A donor in a parabolic dot and a magnetic field

The confinement has ω_x = 0.1, ω_y = 0.1 and ω_z = 0.1, and B = 3 lies along z. In effective atomic units and without spin, H = ½(p + A)² + 0.005x² + 0.005y² + 0.005z² − 1/r, with A = (−1.5y, 1.5x, 0). Enclose E, the lowest level with L_z = m = 0 and odd parity under z → −z, in the 3D continuum.

Bounds, including intermediate ones, are rounded outwards (lower ones down, upper ones up). Gaps and percentages come from the printed numbers.

In this sector H = H₀ − 1/r with H₀ = ½p² + 1.13ρ² + 0.005z², where ρ² = x² + y². Its transverse frequency is 1.503. Its spectrum in the sector starts at E₀ = 1.503 + 1.5·0.1 ≈ 1.653.

Dropping the harmonic terms leaves the Coulomb level n = 2, so E ≥ −1/8. By the diamagnetic inequality in the half-space z > 0, 0.14(p + A)² − 1/r ≥ −0.125/0.28. The rest of H is at least 1.2106, so E ≥ 0.7641. Giving 0.17p² to the attraction puts its level n = 2 at −0.125/0.34. Then H₀ − 0.17p² starts at 1.6533·√0.66 ≥ 1.3431. Together, E ≥ 0.9754. From above, the trial function r e^(−λr) with nℓ = 2p has ⟨H⟩ = 0.5λ² − 0.5λ + 3.4125/λ², and λ = 1.8 gives E ≤ 1.7733.

To prove E ≥ ε, show that H − ε has no negative eigenvalue. For a share t of the kinetic energy, write H − ε = [t(p² + λ²)/2 − 1/r] + W. The bracket is diagonal in the Sturmians, which are Coulomb functions with the common exponent λ and ⟨1/r⟩ = 1. Its entries are tλn − 1, with n = radial nodes + ℓ + 1, so only the first few are negative. If W ≥ 0, then W ≥ WP(PWP)⁻¹PW for any projector P (Aronszajn), and with P on a few Sturmians that leaves a finite matrix. For one function φ, with w = ⟨s, Wφ⟩ on each Sturmian s, the determinant changes sign, so that one negative eigenvalue is lifted, if ⟨φ, Wφ⟩ + Σw²/(tλn − 1) < 0. Sturmians left out of a table have w = 0.

Take t = 0.2, λ = 2 and ε = 1.07. Then H₀ − 0.1p² starts at 1.6533·√0.8 ≥ 1.4787. That is at least ε + tλ²/2 = 1.47, so W ≥ 0. For the single Sturmian φ with nℓ = 2p,
  Wφ = [3.2/r − 3.07 + 1.13ρ² + 0.005z²]φ.
The table has each operator's element between s and φ at λ = 1. By scaling, w is their sum with the weights −3.07/2 = −1.535, 1.13/2³ = 0.14125 and 0.005/2³ = 0.000625, plus 3.2 for s = φ.
s (nℓ) | overlap | ρ² | z² | w | tλn − 1 | w²/(tλn − 1)
2p | 2 | 6 | 9 | 0.9831 | −0.2 | −4.832
3p | −1 | −9 | −27/2 | 0.2553 | 0.2 | 0.3259
4p | 0 | 9√10/5 | 27√10/10 | 0.8093 | 0.6 | 1.092
4f | 0 | −12√10/5 | 12√10/5 | −1.067 | 0.6 | 1.897
5p | 0 | −3√5/5 | −9√5/10 | −0.1908 | 1 | 0.03640
5f | 0 | 6√5/5 | −6√5/5 | 0.3773 | 1 | 0.1424
The last column and ⟨φ, Wφ⟩ = 0.9831 add up to −0.36 < 0. That lifts the bracket's only negative entry, so E ≥ 1.07.

Now P takes all Sturmians with n ≤ N. The upper bound is Rayleigh–Ritz's in the same shells, with its own λ, and both are checked in interval arithmetic.
N | functions | λ | t | lower | upper | gap/binding | seconds, given λ
2 | 1 | 2 | 0.2 | 1.07 | 1.78 | 1.6 | 0.02
3 | 2 | 1.6 | 0.25 | 1.111 | 1.65 | 1.2 | 0.008
4 | 4 | 2.2 | 0.153 | 1.150 | 1.37 | 0.50 | 0.009
6 | 9 | 2.5 | 0.117 | 1.183 | 1.262 | 0.18 | 0.01
8 | 16 | 3 | 0.085 | 1.198 | 1.229 | 0.070 | 0.009
11 | 30 | 2.5 | 0.112 | 1.2079 | 1.2173 | 0.021 | 0.01
15 | 56 | 3 | 0.0828 | 1.21071 | 1.21194 | 0.0028 | 0.02
21 | 110 | 3 | 0.08273 | 1.211129 | 1.211193 | 1.4e-4 | 0.06
29 | 210 | 4 | 0.05003 | 1.21116176 | 1.21116285 | 2.5e-6 | 0.2
41 | 420 | 4 | 0.05003 | 1.211162491 | 1.211162502 | 2.5e-8 | 1
With E₀ ≈ 1.6533296378, the binding energy obeys 0.442167135 ≤ E₀ − E ≤ 0.442167147, and relative gaps use its lower end. The earlier lower bounds fall short of the best upper one by 302% (free atom), 101% (diamagnetic inequality), 53% (shared kinetic energy) and 32% (one-function projection). For a host like CdTe (mass 0.1, permittivity 10) the energy unit is 27.2 meV, so this level lies about 12.0 meV below E₀ at 70.5 T.

Keeping only the lowest angular momenta, at N = 21 and the same λ, with t searched afresh:
max ℓ | its weight in ψ at N = 41 (uncertified) | lower | upper
1 | 0.7070 | 1.09 | 1.62
3 | 0.2151 | 1.165 | 1.34
5 | 0.0571 | 1.193 | 1.255
7 | 0.0151 | 1.2040 | 1.228
9 | 0.0040 | 1.2082 | 1.2172

The best Ritz function's moments (uncertified), with the first trial's in brackets, are ⟨1/r⟩ ≈ 0.564 (0.900), ⟨ρ²⟩ ≈ 0.638 (0.926) and ⟨z²⟩ ≈ 5.10 (1.39).

Other levels, bounded the same way:
sector | level | lower | upper | level − E ≥ | ≤
m = 0, even in z | 1 | 0.34045 | 0.34051 | −0.87072 | −0.87065
m = −1, even in z | 1 | 0.80767 | 0.80768 | −0.40350 | −0.40348
m = −1, odd in z | 1 | 1.27339 | 1.27340 | 0.06222 | 0.06224

Varying B:
B | E₀ | binding at least | at most
1.05 | 0.6844 | 0.37770 | 0.37771
2.1 | 1.205 | 0.42021 | 0.42023
3 | 1.653 | 0.44216 | 0.44217
4.2 | 2.252 | 0.46243 | 0.46244